A trapped particle with a non-parabolic dispersion

(a) A particle in three dimensions has the energy K + 9r², with ħ = 1 and K = 9p²/2 − 9/(1 + p²)², where p is the size of its momentum. Enclose its lowest level, written 9E₀.
(b) As in (a), with K = 36p² − 9/(1 + p²)².
(c) As in (a), with K = 81p² − 9/(1 + p²)².

Bounds are rounded outwards (lower ones down, upper ones up). Gaps and percentages come from the rounded numbers as printed.

(a) In momentum space the trap acts as the kinetic energy and K as the potential. Renaming p as r and dividing by 9 gives H = −∇² + V. Here V = r²/2 − 1/(1 + r²)². The ground state has no node, so work among radial states. Here ∇²ψ = ψ″ + 2ψ′/r, with weight r². Put y = 1/(1 + r²) ∈ (0, 1], so that y′ = −2ry², r² = 1/y − 1 and V = 1/(2y) − 1/2 − y².

For real W(r), integrating ‖ψ′ + Wψ‖² by parts gives H = A†A + U, with A = d/dr + W and U = V + div W − W², where div W = W′ + 2W/r. As A†A ≥ 0, E₀ ≥ inf U, and a number lies under U if the difference can be written with no negative term.

With W = ary, U = 1/(2y) − 1/2 + (a − a²)y + (a² + 2a − 1)y², and inf U is largest near a = 1.56. For W = 2ry,
  div W = 2y + 4y² and W² = 4y − 4y²
  U = 1/(2y) − 1/2 − 2y + 7y²
  y(U − 53/50) = 1/2 − 39y/25 − 2y² + 7y³ = (y − 2/5)²(11/10 + 7y) + (5/2)(y − 9/25)² ≥ 0
so E₀ ≥ 53/50 = 1.06.

Upper bound. The mean energy of any trial state is at least E₀. The state ψ = y^a has ⟨yⁿ⁺¹⟩/⟨yⁿ⟩ = (4a + 2n − 3)/(2(2a + n)), and kinetic energy 3a(4a − 3)/(2(2a + 1)). So ⟨H⟩ = 3a(4a − 3)/(2(2a + 1)) + (2a − 1)/(4a − 5) − 1/2 − (4a − 1)(4a − 3)/(8a(2a + 1)), which has a minimum near a = 1.65, and a = 3/2 gives E₀ ≤ 27/16 + 2 − 1/2 − 5/16 = 23/8 < 2.88.

A more flexible state does better. Take ψ = (1 − 2y/3)φ with φ = y², so that ψ′/φ = r(4y² − 4y). Averaging over the normalized φ², ⟨yⁿ⁺¹⟩/⟨yⁿ⟩ = (2n + 5)/(2(n + 4)), so ⟨1/y⟩ = 2, ⟨y⟩ = 5/8, ⟨y²⟩ = 7/16, ⟨y³⟩ = 21/64 and ⟨y⁴⟩ = 33/128. Then
  norm = ⟨1 − 4y/3 + 4y²/9⟩ = 1 − 5/6 + 7/36 = 13/36
  kinetic = ⟨16y − 48y² + 48y³ − 16y⁴⟩ = 10 − 21 + 63/4 − 33/8 = 5/8
  potential = ⟨1/(2y) − 7/6 + 8y/9 − 11y²/9 + 4y³/3 − 4y⁴/9⟩ = 1 − 7/6 + 5/9 − 77/144 + 7/16 − 11/96 = 17/96
and E₀ ≤ (5/8 + 17/96)/(13/36) = 231/104 < 2.23.

So 1.06 ≤ E₀ ≤ 2.23, a gap of 40% of the zero-point energy (2.90). Numerically (uncertified) E₀ ≈ 1.902. On the same scale the lower bound misses it by 29%, and the upper bounds 2.88 and 2.23 by 34% and 11%.

(b) Here V = 4r² − 1/(1 + r²)². Put y = 1/(1 + r²) ∈ (0, 1], so that y′ = −2ry², r² = 1/y − 1 and V = 4/y − 4 − y².

With W = ar, U = (4 − a²)/y + a² + 3a − 4 − y², and inf U is largest near a = 2.00. For W = 2r,
  div W = 6 and W² = 4/y − 4
  U = 6 − y²
  U − 5 = 1 − y² ≥ 0
so E₀ ≥ 5.

Upper bound. The state ψ = y^a has ⟨yⁿ⁺¹⟩/⟨yⁿ⟩ = (4a + 2n − 3)/(2(2a + n)), and kinetic energy 3a(4a − 3)/(2(2a + 1)). So ⟨H⟩ = 3a(4a − 3)/(2(2a + 1)) + 8(2a − 1)/(4a − 5) − 4 − (4a − 1)(4a − 3)/(8a(2a + 1)), which has a minimum near a = 2.32, and a = 5/2 gives E₀ ≤ 35/8 + 32/5 − 4 − 21/40 = 25/4 = 6.25.

A more flexible state does better. Take ψ = (1 − 4y/5)φ with φ = y³, so that ψ′/φ = r(32y²/5 − 6y). Averaging over the normalized φ², ⟨yⁿ⁺¹⟩/⟨yⁿ⟩ = (2n + 9)/(2(n + 6)), so ⟨1/y⟩ = 10/7, ⟨y⟩ = 3/4, ⟨y²⟩ = 33/56, ⟨y³⟩ = 429/896 and ⟨y⁴⟩ = 715/1792. Then
  norm = ⟨1 − 8y/5 + 16y²/25⟩ = 1 − 6/5 + 66/175 = 31/175
  kinetic = ⟨36y − 564y²/5 + 2944y³/25 − 1024y⁴/25⟩ = 27 − 4653/70 + 9867/175 − 572/35 = 199/350
  potential = ⟨4/y − 52/5 + 224y/25 − 89y²/25 + 8y³/5 − 16y⁴/25⟩ = 40/7 − 52/5 + 168/25 − 2937/1400 + 429/560 − 143/560 = 313/700
and E₀ ≤ (199/350 + 313/700)/(31/175) = 711/124 < 5.74.

So 5.00 ≤ E₀ ≤ 5.74, a gap of 11% of the zero-point energy (6.57). Numerically (uncertified) E₀ ≈ 5.567. On the same scale the lower bound misses it by 8.6%, and the upper bounds 6.25 and 5.74 by 10% and 2.6%.

(c) Here V = 9r² − 1/(1 + r²)². Put y = 1/(1 + r²) ∈ (0, 1], so that y′ = −2ry², r² = 1/y − 1 and V = 9/y − 9 − y².

With W = ar, U = (9 − a²)/y + a² + 3a − 9 − y², and inf U is largest near a = 3.00. For W = 3r,
  div W = 9 and W² = 9/y − 9
  U = 9 − y²
  U − 8 = 1 − y² ≥ 0
so E₀ ≥ 8.

Upper bound. The state ψ = y^a has ⟨yⁿ⁺¹⟩/⟨yⁿ⟩ = (4a + 2n − 3)/(2(2a + n)), and kinetic energy 3a(4a − 3)/(2(2a + 1)). So ⟨H⟩ = 3a(4a − 3)/(2(2a + 1)) + 18(2a − 1)/(4a − 5) − 9 − (4a − 1)(4a − 3)/(8a(2a + 1)), which has a minimum near a = 2.83, and a = 3 gives E₀ ≤ 81/14 + 90/7 − 9 − 33/56 = 507/56 < 9.06.

A more flexible state does better. Take ψ = (1 − 3y/4)φ with φ = y^(15/4), so that ψ′/φ = r(57y²/8 − 15y/2). Averaging over the normalized φ², ⟨yⁿ⁺¹⟩/⟨yⁿ⟩ = 2(n + 6)/(2n + 15), so ⟨1/y⟩ = 13/10, ⟨y⟩ = 4/5, ⟨y²⟩ = 56/85, ⟨y³⟩ = 896/1615 and ⟨y⁴⟩ = 768/1615. Then
  norm = ⟨1 − 3y/2 + 9y²/16⟩ = 1 − 6/5 + 63/170 = 29/170
  kinetic = ⟨225y/4 − 1305y²/8 + 10089y³/64 − 3249y⁴/64⟩ = 45 − 1827/17 + 7434/85 − 2052/85 = 72/85
  potential = ⟨9/y − 45/2 + 297y/16 − 97y²/16 + 3y³/2 − 9y⁴/16⟩ = 117/10 − 45/2 + 297/20 − 679/170 + 1344/1615 − 432/1615 = 211/340
and E₀ ≤ (72/85 + 211/340)/(29/170) = 499/58 < 8.61.

So 8.00 ≤ E₀ ≤ 8.61, a gap of 6.4% of the zero-point energy (9.47). Numerically (uncertified) E₀ ≈ 8.472. On the same scale the lower bound misses it by 5.0%, and the upper bounds 9.06 and 8.61 by 6.2% and 1.5%.